Free energy of the three-state Potts ferromagnet in a field on the honeycomb lattice with third neighbours

The infinite honeycomb lattice with third neighbours has sites A and B in each cell (x,y). The bonds are A–B, A–B(−1,0), A–B(0,−1), A–B(−1,−1), A–B(−1,1), A–B(1,−1) and their translates, where a bare letter means cell 0. Each site has a colour a, b or c. δᵢⱼ is 1 for equal colours, uᵢ is 1 for colour a, and both are otherwise 0. The Boltzmann weight has a factor (4/3)^δᵢⱼ for each bond and (4/3)^uᵢ for each site. Z sums these weights on a box of N sites with free boundaries. Bound p = lim (ln Z)/N, which is −βf per site.

Bounds are rounded outwards (lower ones down, upper ones up). Gaps and percentages come from the printed numbers.

Give the states a, b, c independent probabilities (1/2, 1/4, 1/4) on every site. By Gibbs–Bogoliubov, p is at least any state's entropy plus its mean log weight, here 1.03972 + (9/8) ln(4/3) + (1/2) ln(4/3), so p ≥ 1.5072.

Order the sites by y, then x, then letter, and write the weight as a product of one factor W per site, which depends on that site and on a few earlier ones, its shield. Summing over the last site turns its W into a number R(shield), and so on backwards, so each site multiplies Z by between min R and max R. Moving a positive factor from some sites in one W to their translates in another leaves p unchanged, and can make R more even. Each site is numbered 0, and its shield 1, 2, … is the first k of its list, but always includes those before the semicolon, with which it interacts.
A: B(−1,0), B(1,−1), B(0,−1), B(−1,−1); A(1,−1), B(−2,0), B(2,−1)
B: A, A(1,−1); B(−1,0), B(2,−1), B(1,−1), B(0,−1), B(−2,0)
Shield states are listed up to exchanging b and c.

With nothing moved, only the sites that interact with site 0 matter.
A: W = (4/3)^(u₀ + δ₀₁ + δ₀₂ + δ₀₃ + δ₀₄). The 41 sums run from R(abbc) = 2×16/9 + 4/3 = 44/9 to R(aaaa) = 1024/243 + 2 = 1510/243.
B: W = (4/3)^(u₀ + δ₀₁ + δ₀₂), so R(aa) = 64/27 + 2 = 118/27, R(ab) = R(ba) = R(bb) = 16/9 + 4/3 + 1 = 37/9, R(bc) = 3×4/3 = 4.
Hence 44/9 × 4 ≤ e^(2p) ≤ 1510/243 × 118/27, and 1.486 ≤ p ≤ 1.651.

At k = 2, move factors from 1 of A to 0 of B; 2 of A to 0 of B; 3 of A to 0 of B; 4 of A to 0 of B; 1 of B to 0 of A and 2 of B to 0 of A.
A: W = (4/3)^(u₀ + δ₀₁ + δ₀₂ + δ₀₃ + δ₀₄) · (21/22)^(u₁ + u₂ + u₃ + u₄) · (19/18)^(2u₀). The 41 sums run from R(aabc) = 2.406 + 2×1.215 = 4.836 to R(bbbb) = 1.486 + 3.160 + 1 = 5.646.
B: W = (4/3)^(u₀ + δ₀₁ + δ₀₂) · (22/21)^(4u₀) · (18/19)^(u₁ + u₂), so R(aa) = 2.5625 + 2×0.8975 ≈ 4.358, R(ab) = R(ba) = 2.029 + 1.263 + 0.947 = 4.239, R(bb) = 1.606 + 1.778 + 1 = 4.384, R(bc) = 1.6060 + 2×1.3333 ≈ 4.273.
Hence, rounding outwards, 4.836 × 4.239 ≤ e^(2p) ≤ 5.647 × 4.384, and 1.510 ≤ p ≤ 1.605.

Next, arbitrary moved factors are optimized for each side separately, the lower one by a local search. The upper bound is then the Markov entropy decomposition, which replaces the entropy per site by that of a site given its shield. Gaps are relative to Δ = p − 1.4822, the gain over uniformly random states, which is 0.0529 at the midpoint of the best bounds.
k | shield states | p ≥ | p ≤ | gap/Δ | time
2 | 46 | 1.512 | 1.600 | 166% | 0.2 s
3 | 55 | 1.513 | 1.573 | 113% | 0.2 s
4 | 82 | 1.514 | 1.565 | 96% | 0.2 s
5 | 244 | 1.524 | 1.550 | 49% | 0.3 s
6 | 730 | 1.526 | 1.546 | 38% | 0.6 s
7 | 2,188 | 1.5317 | 1.5385 | 13% | 7 s

Adding B(2,−1) for A and B(−2,0) for B at k = 7 divides the gap by 2.9, while adding B(2,−1) for B at k = 4 removes 15% of it. The Bethe approximation, 1.5332, is not excluded by the bounds. At k = 5, the upper bound is 1.651 with nothing moved, 1.600 with one-site factors, 1.551 with pairs and 1.550 with triples, as with all factors.

The local distribution that attains the k = 7 upper bound has, uncertified, ⟨δᵢⱼ⟩ = 0.454 and ⟨uᵢ⟩ = 0.493, against 0.375 and 0.500 in the product state. With the weight (4/3)^(uᵢ) changed to w^(uᵢ), w = 16/15 gives p ≤ 1.4429 and w = 5/3 gives p ≤ 1.6631. As p is convex in ln w, with slope ⟨uᵢ⟩, chords to p ≥ 1.5317 prove 0.39 ≤ ⟨uᵢ⟩ ≤ 0.59, averaged over sites.